Grand potential of free fermions on a two-dimensional net with coordination 3 and 4 at T = 1/2

The infinite net has sites A, B and C in each cell (r₁,r₂). The bonds are A–B, A–C, A–C(0,−1), B–C(1,−1), B–C(1,1) and their translates, where a bare letter means cell 0. Spinless fermions hop with the one-particle matrix h, whose elements are −1 on every bond, at zero chemical potential. With Boltzmann's constant 1, bound W = −T ln 2 − Ω, where Ω is the grand potential per site.

Bounds are rounded outwards (lower ones down, upper ones up), and the gaps between them come from the printed numbers.

Over h's eigenvalues ε, Ω = ⟨ε⟩/2 − T⟨ln 2cosh(ε/2T)⟩. So W is the mean of g(x) = (1/2) ln cosh(√x) over the spectrum of x = h². As a sum of T ln(1 + x/ν²) over Matsubara frequencies ν, g has derivatives of alternating sign. The absolute entries of h map the site weights (4, 4, 5) to (14, 14, 16), at most 7/2 times as much, so x ≤ 49/4.

Summing the squares in a row of hᵏ gives the diagonal of h²ᵏ.
At A, h²: 3×1² = 3; h⁴: 3² + 8×1² = 17; h⁶: 2×6² + 5² + 2×2² + 14×1² = 119; h⁸: 17² + 4×9² + 4×8² + 3×4² + 7×2² + 12×1² = 957.
At B, h²: 3×1² = 3; h⁴: 3² + 8×1² = 17; h⁶: 2×6² + 5² + 2² + 16×1² = 117; h⁸: 17² + 2×9² + 6×8² + 2×4² + 2×3² + 6×2² + 14×1² = 923.
At C, h²: 4×1² = 4; h⁴: 4² + 8×1² = 24; h⁶: 4×6² + 3×2² + 14×1² = 170; h⁸: 24² + 2×11² + 2×10² + 4×8² + 4² + 2×3² + 11×2² + 10×1² = 1362.

For k = 0, 1, …, the moments mₖ = ⟨xᵏ⟩ begin 1, 10/3, 58/3, 406/3, 3242/3, 28330/3, 262678/3, 2532358/3. The means of (49/4 − x)xᵏ begin 107/12, 43/2, 203/2, 3463/6, 22769/6, 56243/2.

A Gauss, Radau or Lobatto rule replaces the spectrum by a few weighted nodes with the same moments up to order K, fixing none, one or both ends of x's range as nodes. The others are the roots of a polynomial that is orthogonal under the weight which vanishes at those ends. The rule integrates a Hermite interpolant of g, whose remainder has one sign, so rules with a node at 0 give lower bounds and the others upper bounds.
K = 1: Lobatto gives (107/147) g(0) + (40/147) g(49/4), so W ≥ 0.382.
   Gauss gives g(10/3), so W ≤ 0.580.
K = 2: Radau gives (37/87) g(0) + (50/87) g(29/5), so W ≥ 0.495.
   Radau gives 0.9063 g(258/107) + 0.09372 g(49/4) ≈ 0.409 + 0.132, so W ≤ 0.541.
K = 3: Lobatto gives 0.3561 g(0) + 0.6049 g(203/43) + 0.03900 g(49/4) ≈ 0 + 0.451 + 0.055, so W ≥ 0.506.
   Gauss, from the roots of 37x² − 319x + 348, gives 0.6613 g(1.281) + 0.3387 g(7.340) ≈ 0.178 + 0.342, so W ≤ 0.520.
K = 4: Radau, from the roots of 87x² − 1109x + 2900, gives (664/2175) g(0) + 0.55005 g(3.674) + 0.14466 g(9.073) ≈ 0 + 0.3424 + 0.1679, so W ≥ 0.5103.
   Radau, from the roots of 31881x² − 213419x + 151692, gives 0.5333 g(0.8084) + 0.44228 g(5.8858) + 0.02441 g(49/4) ≈ 0.0958 + 0.3849 + 0.0343, so W ≤ 0.5150.
K = 5: Lobatto, from the roots of 37923x² − 414117x + 936976, gives 0.2875 g(0) + 0.49255 g(3.2008) + 0.20682 g(7.7192) + 0.013085 g(49/4) ≈ 0 + 0.27668 + 0.21603 + 0.01837, so W ≥ 0.5110.
   Gauss, from the roots of 2656x³ − 38825x² + 131371x − 46732, gives 0.4109 g(0.4022) + 0.49027 g(4.5046) + 0.09882 g(9.711) ≈ 0.03881 + 0.35385 + 0.11982, so W ≤ 0.5125.
K = 6: Radau, from the roots of 11683x³ − 209204x² + 1067656x − 1486351, gives 0.2630664 g(0) + 0.3291568 g(2.28389) + 0.3348454 g(5.50631) + 0.07293143 g(10.1165) ≈ 0 + 0.14247 + 0.27834 + 0.09077, so W ≥ 0.51158.
   Radau, from the roots of 39604460x³ − 522610717x² + 1581887243x − 428855564, gives 0.37806 g(0.30020) + 0.484944 g(4.10195) + 0.129483 g(8.79361) + 0.007510 g(49/4) ≈ 0.027058 + 0.327202 + 0.147281 + 0.010543, so W ≤ 0.51209.

Gaps are relative to the last row's midpoint, W ≈ 0.512, and some odd K are skipped.
K | W ≥ | W ≤ | gap/W
6 | 0.51158 | 0.51209 | 0.10%
7 | 0.51169 | 0.51188 | 0.037%
8 | 0.511774 | 0.511839 | 0.013%
10 | 0.5118019 | 0.5118106 | 0.0017%
12 | 0.5118049 | 0.5118063 | 0.00027%
13 | 0.51180521 | 0.51180566 | 8.8×10⁻⁵%
These rules and 20 exact moments took 0.1 s. The high-temperature series begins 5/6 − 29/36 + 203/135 − 27557/7560 ≈ −2.114, with growing terms from the second on. At K = 8, knowing only x ≤ 49/2 gives W ≤ 0.511860, and having no ceiling W ≤ 0.511879, which multiply the gap by 1.3 and 1.6.

Now reverse the hopping's sign on the A–B and B–C(1,1) bonds.
At A, h²: 3×1² = 3; h⁴: 3² + 8×1² = 17; h⁶: 2×6² + 5² + 14×1² = 111.
At B, h²: 3×1² = 3; h⁴: 3² + 8×1² = 17; h⁶: 2×6² + 5² + 16×1² = 113.
At C, h²: 4×1² = 4; h⁴: 4² + 8×1² = 24; h⁶: 4×6² + 14×1² = 158.
The moments become 1, 10/3, 58/3, 382/3, 2698/3, 6670, …, first differing at m₃. With the same K for both models, it takes K = 5 to prove that this raises Ω, by W ≤ 0.5091 against the old bound, W ≥ 0.5110.